From D towards DQG, one inequality at a time: thiazole (C₃H₃NS) with C2–H2 at 2.1 Å, (8e, 7o)

The model geometry is planar Cs, with these bond lengths in Å: C1–C2 1.36; C1–N 1.35; C2–S 1.72; C3–S 1.74; C3–N 1.28; C1–H1 1.07; C2–H2 1.07; C3–H3 1.07. Angles: N–C1–C2 115°, S–C2–C1 110°, H1–C1–C2 126°, H2–C2–C1 129°, H3–C3–N 124°. From there C2–H2 is set to 2.1 Å, the pieces moving rigidly. H is the Coulomb Hamiltonian of 8 electrons in the 7 natural orbitals of a ¹A′ CASSCF/6-31G solution, with 18 inner orbitals (17 a′, 1 a″) kept full. This finite model is defined by its integrals in double precision, and its lower bounds say nothing about the continuum.

Orbitals (Cs labels; main atomic weights):
1 (a″): π(C–S); S 3p 85%, C3 2p 8%
2 (a″): π(C–N); N 2p 44%, C1 2p 32%
3 (a″): π(C1–C2, C3–N); C2 2p 40%, C3 2p 29%, C1 2p 20%
4 (a′): σ(C2–H2); H2 1s 48%, C2 2p 38%
5 (a′): σ*(C2–H2); H2 1s 52%, C2 2p 32%
6 (a″): π*(C–C, C–S, C–N); C2 2p 36%, C3 2p 26%, C1 2p 18%
7 (a″): π*(C–C, C–N); N 2p 38%, C1 2p 30%, C3 2p 22%

The determinant Φ with occupations |2222000⟩ lies at −566.9579 hartree. E is H's lowest singlet eigenvalue, in millihartree (mEh) from there, and −E will be called the correlation energy. Starting from the D lower bound, how much does each short violated inequality of type Q or G buy?

Energy bounds are rounded outwards (lower ones down, upper ones up). The gaps and percentages that follow come from the printed numbers.

⟨H⟩ is linear in the one- and two-electron density matrices (the moments), so its minimum under conditions that every state obeys is a lower bound, here certified in interval arithmetic. The minimizing moments are called the optimum. With annihilators a, occupations n = a†a and their total N, ⟨B†B⟩ ≥ 0 for any linear combination B of monomials aa (D), a†a† (Q) or a†a (G). The moments are spin-invariant, and obey the sum rules ⟨X(N − 8)⟩ = ⟨XS_z⟩ = 0 for X = 1 or a†a.

Full CI (260 ¹A′ functions) gives a state Ψ with the leading weights |2222000⟩ 0.787, |2220200⟩ 0.116, |2112011⟩ 0.025, |2202020⟩ 0.025, |2211110⟩ 0.0096, |2022002⟩ 0.0093 and occupations 1.995, 1.936, 1.885, 1.732, 0.268, 0.113, 0.071. Ψ proves E ≤ −137.13 and is numerically exact, so a lower bound's gap to that is its own slack. D gives E ≥ −2837.2, a gap of 1969% of the correlation energy, and DQG gives E ≥ −147.19 (7.3%, in 0.2 s). Each step below finds a few monomials that expose a violation in the last optimum, imposes the condition on all their combinations (a small block of its matrix), and minimizes again. Progress is given as a share of the way from D to DQG. Moments are uncertified, and those of the D optimum include the occupations 0.290, 2.645, 1.029, 3.332, 0.668, 0.007, 0.028.

Step 1. The optimum violates G on orbitals 2 [π(C–N)] and 4 [σ(C2–H2)]. For B = a†₄↑a₂↓, B†B = n₂↓(1−n₄↑) = n₂↓ − n₂↓n₄↑ has the mean 0.129 in Ψ, but −3.161 in that optimum. Then E ≥ −2562.2, up by 275.0, and 10% of the way.

Step 2. The optimum violates G on orbitals 2 [π(C–N)] and 5 [σ*(C2–H2)]. For B = a†₂↑a₅↓, B†B = (1−n₂↑)n₅↓ = n₅↓ − n₂↑n₅↓ has the mean 0.004 in Ψ, but −1.178 in that optimum. Then E ≥ −2496.6, up by 65.6, and 13% of the way.

Step 3. The optimum violates G on orbitals 2 [π(C–N)] and 3 [π(C1–C2, C3–N)]. Take B₁ = a†₃↑a₂↓ and B₂ = a†₂↑a₃↓.
rounded mean of | Ψ | after step 2
B₁†B₁ = n₂↓(1−n₃↑) = n₂↓ − n₂↓n₃↑ | 0.042 | −0.081
B₂†B₂ = (1−n₂↑)n₃↓ = n₃↓ − n₂↑n₃↓ | 0.016 | −0.184
B₁†B₂ = a†₂↓a₃↑a†₂↑a₃↓ = −a†₂↑a†₂↓a₃↓a₃↑ | −0.016 | 1.037
The last column's −0.184 for B₂ is already impossible, and the cross term makes it worse. For B = B₁ − B₂, ⟨B†B⟩ = −0.081 − 0.184 − 2×1.037 = −2.339, against 0.090 in Ψ. Then E ≥ −2428.1, up by 68.5, and 15% of the way.

Step 4. The optimum violates Q on orbital 2 [π(C–N)]. For B = a†₂↑a†₂↓, B†B = (1−n₂↑)(1−n₂↓) = 1 − n₂↑ − n₂↓ + n₂↑n₂↓ has the mean 0.015 in Ψ, but −0.870 in that optimum. Then E ≥ −2376.3, up by 51.8, and 17% of the way.

Step 5. The optimum violates G on orbitals 1 [π(C–S)], 3 [π(C1–C2, C3–N)], 4 [σ(C2–H2)] and 5 [σ*(C2–H2)]. Take B₁ = a†₁↑a₄↓ and B₂ = a†₃↑a₅↓.
rounded mean of | Ψ | after step 4
B₁†B₁ = (1−n₁↑)n₄↓ = n₄↓ − n₁↑n₄↓ | 0.002 | −0.233
B₂†B₂ = (1−n₃↑)n₅↓ = n₅↓ − n₃↑n₅↓ | 0.010 | −0.311
B₁†B₂ = a†₄↓a₁↑a†₃↑a₅↓ = −a†₃↑a†₄↓a₅↓a₁↑ | 0.000 | −1.015
The last column's −0.311 for B₂ is already impossible, and the cross term makes it worse. For B = B₁ + B₂, ⟨B†B⟩ = −0.233 − 0.311 − 2×1.015 = −2.574, against 0.012 in Ψ. Then E ≥ −2247.1, up by 129.2, and 22% of the way.

Step 6. The optimum violates Q on orbital 4 [σ(C2–H2)]. For B = a†₄↑a†₄↓, B†B = (1−n₄↑)(1−n₄↓) = 1 − n₄↑ − n₄↓ + n₄↑n₄↓ has the mean 0.127 in Ψ, but −1.277 in that optimum. Then E ≥ −2128.9, up by 118.2, and 26% of the way.

Step 7. The optimum violates G on orbitals 1 [π(C–S)], 2 [π(C–N)] and 3 [π(C1–C2, C3–N)]. Take B₁ = a†₃↓a₂↓ and B₂ = a†₁↑a₃↑.
rounded mean of | Ψ | after step 6
B₁†B₁ = n₂↓(1−n₃↓) = n₂↓ − n₂↓n₃↓ | 0.054 | 0.051
B₂†B₂ = (1−n₁↑)n₃↑ = n₃↑ − n₁↑n₃↑ | 0.002 | −0.123
B₁†B₂ = a†₂↓a₃↓a†₁↑a₃↑ = a†₁↑a†₂↓a₃↓a₃↑ | −0.001 | −0.950
The last column's −0.123 for B₂ is already impossible, and the cross term makes it worse. For B = B₁ + B₂, ⟨B†B⟩ = 0.051 − 0.123 − 2×0.950 = −1.972, against 0.054 in Ψ. Then E ≥ −2088.1, up by 40.8, and 28% of the way.

Step 8. The optimum violates Q on orbitals 1 [π(C–S)], 2 [π(C–N)] and 3 [π(C1–C2, C3–N)]. Take B₁ = a†₁↑a†₃↑ and B₂ = a†₁↑a†₂↑.
rounded mean of | Ψ | after step 7
B₁†B₁ = (1−n₁↑)(1−n₃↑) = 1 − n₁↑ − n₃↑ + n₁↑n₃↑ | 0.001 | 0.066
B₂†B₂ = (1−n₁↑)(1−n₂↑) = 1 − n₁↑ − n₂↑ + n₁↑n₂↑ | 0.000 | −0.106
B₁†B₂ = −(1 − n₁↑)a†₂↑a₃↑ | 0.000 | −0.604
The last column's −0.106 for B₂ is already impossible, and the cross term makes it worse. For B = B₁ + B₂, ⟨B†B⟩ = 0.066 − 0.106 − 2×0.604 = −1.248, against 0.001 in Ψ. Then E ≥ −2050.7, up by 37.4, and 29% of the way.

Step 9. The optimum violates G on orbitals 2 [π(C–N)] and 4 [σ(C2–H2)]. For B = a†₂↑a₄↓, B†B = (1−n₂↑)n₄↓ = n₄↓ − n₂↑n₄↓ has the mean 0.027 in Ψ, but −0.493 in that optimum. Then E ≥ −2012.6, up by 38.1, and 31% of the way.

Step 10. The optimum violates G on orbitals 2 [π(C–N)], 3 [π(C1–C2, C3–N)] and 4 [σ(C2–H2)]. Take B₁ = a†₂↑a₄↑ and B₂ = a†₃↑a₄↑.
rounded mean of | Ψ | after step 9
B₁†B₁ = (1−n₂↑)n₄↑ = n₄↑ − n₂↑n₄↑ | 0.028 | −0.019
B₂†B₂ = (1−n₃↑)n₄↑ = n₄↑ − n₃↑n₄↑ | 0.050 | −0.113
B₁†B₂ = −n₄↑a†₃↑a₂↑ | 0.000 | −0.558
The last column's −0.113 for B₂ is already impossible, and the cross term makes it worse. For B = B₁ + B₂, ⟨B†B⟩ = −0.019 − 0.113 − 2×0.558 = −1.248, against 0.078 in Ψ. Then E ≥ −1990.8, up by 21.8, and 31% of the way.

Some later steps, taken in the same way:
step | type | the block's lowest eigenvalue | E ≥ | of the way | gap over −E
15 | G | −0.47 | −1769.0 | 40% | 1190%
20 | G | −0.37 | −1690.6 | 43% | 1133%
30 | Q | −0.27 | −1460.4 | 51% | 965%
40 | G | −0.33 | −1361.9 | 55% | 893%

At step 10, withdrawing the block of step 1, 2, 3, 4, 5, 6, 7, 8, 9 or 10 would cost under 0.1, 56.0, 67.6, 82.9, 122.9, 162.0, 59.0, 19.7, 9.7 or 21.8 mEh. After step 40, the whole matrices still have an eigenvalue of −0.79 in Q and −3.9 in G.